Bounds from closed walks for the Hubbard model on a chain with four-rings and four sites per cell at n = 1

Spin-½ electrons move on an infinite one-dimensional lattice with sites A, B, C and D in each cell. Each cell's bonds, with the far end's cell offset in brackets, are of four types:
  α: A–C, A–C(1), with t = 1
  β: C–D, with t = 1
  γ: A–B(1), B–A(1), with t = 1
  δ: A–B, with t = 0.5
Coordination numbers are 5 for A, 3 for B and C, and 1 for D.

  H = −Σ_bonds t T_ij + Σ_sites U d_i,

with T_ij = Σ_σ (c†_iσ c_jσ + h.c.), n_i = n_i↑ + n_i↓ and d_i = n_i↑ n_i↓. Here U = 6. There is n = 1 electron per site, and e is the ground-state energy per site. What do closed walks prove about e and ⟨d⟩?

Bounds are rounded outwards (lower ones down, upper ones up). Gaps come from the printed bounds, as does the percentage after “at least”, which is rounded down.

The Langer–Mattis bound. The lattice is bipartite, with A and D on one side and B and C on the other, so averaging over particle–hole conjugation makes every ⟨n_iσ⟩ = ½. Then b_iσ = (2n_i,−σ − 1)c_iσ has {b, b†} = 1 and ⟨{c, b†}⟩ = 0, so c and b obey Pauli's principle as two orbitals would. Since d = (c†b + b†c)/4 + n_σ/2, H is quadratic in them apart from U/4 per site, and a level ε of the hopping matrix gives the block [[ε, 0.75], [0.75, 0]] for each spin. Filling the negative levels gives
  e ≥ 1.5 − avg √(ε² + 2.25),
where avg is the mean over that matrix's spectrum. The Fermi sea in a staggered magnetic field ±Δ has ⟨d_i⟩ = ¼ − m_i², m_i being its staggered shift of ⟨n_i↑⟩. With |U|m² ≥ 2Δm − Δ²/|U|,
  e ≤ 1.5 + Δ²/6 − avg √(ε² + Δ²).

At wave number k the levels solve ε⁴ − (5.25 + 4 cos k + 2 cos 2k)ε² + 2.25 + 2 cos k + 2 cos 2k = 0. Let w count the walks of j steps to each site, weighted by the product of their t. Then Σw², averaged over the start, is M_2j = avg ε^2j.
  From A, by j:
    1: 1 on B(−1), C, B(1), C(1); 0.5 on B. Σw² = 4.25.
    2: 4.25 on A; 2 on A(−1), A(1); 1 on A(−2), D, D(1), A(2). Σw² = 30.0625.
    3: 7.25 on C, C(1); 6.25 on B(−1), B(1); 6.125 on B; 3 on C(−1), C(2); 2.5 on B(−2), B(2); 1 on B(−3), C(−2), B(3), C(3). Σw² ≈ 255.27.
    4: 30.0625 on A; 22 on A(−1), A(1); 12.5 on A(−2), A(2); 7.25 on D, D(1); 4 on A(−3), A(3); 3 on D(−1), D(2); 1 on A(−4), D(−2), D(3), A(4). Σw² ≈ 2343.4.
  From B, by j:
    1: 1 on A(−1), A(1); 0.5 on A. Σw² = 2.25.
    2: 2.25 on B; 1.5 on C, C(1); 1 on B(−2), B(−1), C(−1), B(1), B(2), C(2). Σw² = 15.5625.
    3: 6.25 on A(−1), A(1); 6.125 on A; 2.5 on A(−2), A(2); 1.5 on D, D(1); 1 on A(−3), D(−1), D(2), A(3). Σw² ≈ 136.64.
    4: 15.5625 on B; 13.875 on C, C(1); 11.75 on B(−1), B(1); 9.75 on C(−1), C(2); 8.5 on B(−2), B(2); 3.5 on C(−2), C(3); 3 on B(−3), B(3); 1 on B(−4), C(−3), B(4), C(4). Σw² ≈ 1284.5.
  From C, by j:
    1: 1 on A(−1), A, D. Σw² = 3.
    2: 3 on C; 1.5 on B(−1), B; 1 on B(−2), C(−1), B(1), C(1). Σw² = 17.5.
    3: 7.25 on A(−1), A; 3 on A(−2), D, A(1); 1 on A(−3), D(−1), D(1), A(2). Σw² = 136.125.
    4: 17.5 on C; 13.875 on B(−1), B; 11.25 on C(−1), C(1); 9.75 on B(−2), B(1); 4 on C(−2), C(2); 3.5 on B(−3), B(2); 1 on B(−4), C(−3), B(3), C(3). Σw² ≈ 1195.0.
  From D, by j:
    1: 1 on C. Σw² = 1.
    2: 1 on A(−1), A, D. Σw² = 3.
    3: 3 on C; 1.5 on B(−1), B; 1 on B(−2), C(−1), B(1), C(1). Σw² = 17.5.
    4: 7.25 on A(−1), A; 3 on A(−2), D, A(1); 1 on A(−3), D(−1), D(1), A(2). Σw² = 136.125.
    5: 17.5 on C; 13.875 on B(−1), B; 11.25 on C(−1), C(1); 9.75 on B(−2), B(1); 4 on C(−2), C(2); 3.5 on B(−3), B(2); 1 on B(−4), C(−3), B(3), C(3). Σw² ≈ 1195.0.
Carried on to j = 6, this gives M_2 = (4.25 + 2.25 + 3 + 1)/4 = 2.625, M_4 = (30.0625 + 15.5625 + 17.5 + 3)/4 = 16.53125, M_6 = 17457/128, M_8 ≈ 1239.8, M_10 ≈ 11767 and M_12 ≈ 114350. Numbers marked ≈ are rounded from exact fractions, which the later steps use.

In x = ε², the square root has negative even derivatives and positive odd ones. So Gauss's quadrature overestimates its mean, and Radau's, with an extra node at x = 0, underestimates it.
  One Gauss node, at M_2: e ≥ 1.5 − √(2.625 + 2.25) ≥ −0.7080.
  One Radau node, at M_4/M_2 = 529/84 with weight M_2²/M_4 = 441/1058, and Δ = 2.7: 1.5 + 1.215 − (617/1058) × 2.7 − (441/1058)√(529/84 + 7.29) gives e ≤ −0.3960.
More nodes are zeros of the orthogonal polynomials P_(j+1) = εP_j − a_j P_(j−1), with a_j = 2.625, 617/168, 43378/12957, ≈2.1550, ≈2.6830, ≈2.7610. An equation with ≈ has rounded coefficients, and the nodes solve the exact one. Each sum is of weight × square root, and its bound is certified from unrounded values.
  Gauss, to M_6: 2468x² − 23805x + 21689 = 0 at 1.01870 and 8.62676; 0.78887 × 1.80795 + 0.21113 × 3.29799 ≈ 2.12254, so e ≥ −0.6226.
  Radau, to M_8, Δ = 2.6: x² − 11.801x + 22.36 ≈ 0 at 2.37134 and 9.42917; 0.35397 × 2.60000 + 0.49116 × 3.02181 + 0.15487 × 4.02358 ≈ 3.02765, so e ≤ −0.4009.
  Gauss, to M_10: x³ − 14.484x² + 48.239x − 23.579 ≈ 0 at 0.58858, 4.08271 and 9.81226; 0.62421 × 1.68481 + 0.24954 × 2.51649 + 0.12625 × 3.47308 ≈ 2.11812, so e ≥ −0.6182.
  Radau, to M_12, Δ = 2.6: x³ − 17.245x² + 80.82x − 85.315 ≈ 0 at 1.48638, 5.71522 and 10.04298; 0.25614 × 2.60000 + 0.49363 × 2.87165 + 0.14367 × 3.53203 + 0.10656 × 4.09914 ≈ 3.02775, so e ≤ −0.4010.
Walks of 16, 24 or 32 steps give −0.6177 ≤ e ≤ −0.4010, in <0.1 s. By Radau's rule the lower formula is at most −0.6176.

Anderson's bound instead spreads one cell of H − μN over equivalent terms of an operator h on the sites A0 A1 B1 C1 D1 A2, numbered from 1, and takes its lowest level over all particle numbers. Sites are named by position, so B1 is site B of cell 1. The best weights, at μ = 3, round to
  h = −1.29 T_14 − 0.71 T_24 − T_45 − 1.37 T_13 − 0.63 T_36 − 0.5 T_23 + 6.27 d_1 − 0.2 d_2 − 0.07 d_6 + 6 d_3 + 6 d_4 + 6 d_5 − 3.14 n_1 + 0.1 n_2 + 0.04 n_6 − 3 n_3 − 3 n_4 − 3 n_5.
With 0, 1, 2, … electrons the lowest levels are about 0.00, −5.17, −9.43, −12.43, −14.50, −14.572, −14.572, −14.571, −14.49, −12.42, −9.43, −5.16, 0.00. The proved minimum gives e ≥ [−14.5722 + 3 × 4]/4 ≥ −0.6431. A separate certificate, not shown, has less rounded coefficients, and its own minimum over all particle numbers gives −0.6427.
Below, U varies, and the best bounds' gap is relative to |upper bound|.
U | Langer–Mattis | cluster | upper bound | gap
1.5 | −1.0542 | −1.2079 | −0.9715 | 8.5%
3 | −0.8592 | −0.9619 | −0.6791 | 27%
6 | −0.6177 | −0.6427 | −0.4010 | 54%
12 | −0.3831 | −0.3659 | −0.2134 | 71%
24 | −0.2102 | −0.1898 | −0.1086 | 75%
The cluster is better at U = 12 and 24. At large U the two formulas tend to −5.25/|U| and −2.625/|U|.

At U = 6, a matrix-product state of bond dimension 100 improves the upper bound to −0.4794, so at least 36% of the gap between the two 32-step bounds lies on the upper side. Thus −0.6177 ≤ e ≤ −0.4794. The lower bound comes from walks of 32 steps, by a separate certificate that is not shown. Since e is concave in U with slope ⟨d⟩, the chord to U = 12 gives ⟨d⟩ ≥ (−0.3659 + 0.4794)/6 ≥ 0.018, and that to U = 3 gives ⟨d⟩ ≤ (−0.4794 + 0.8592)/3 ≤ 0.127. Uncertified, the lower formula's slope is 0.060, and the best trial state has 0.064.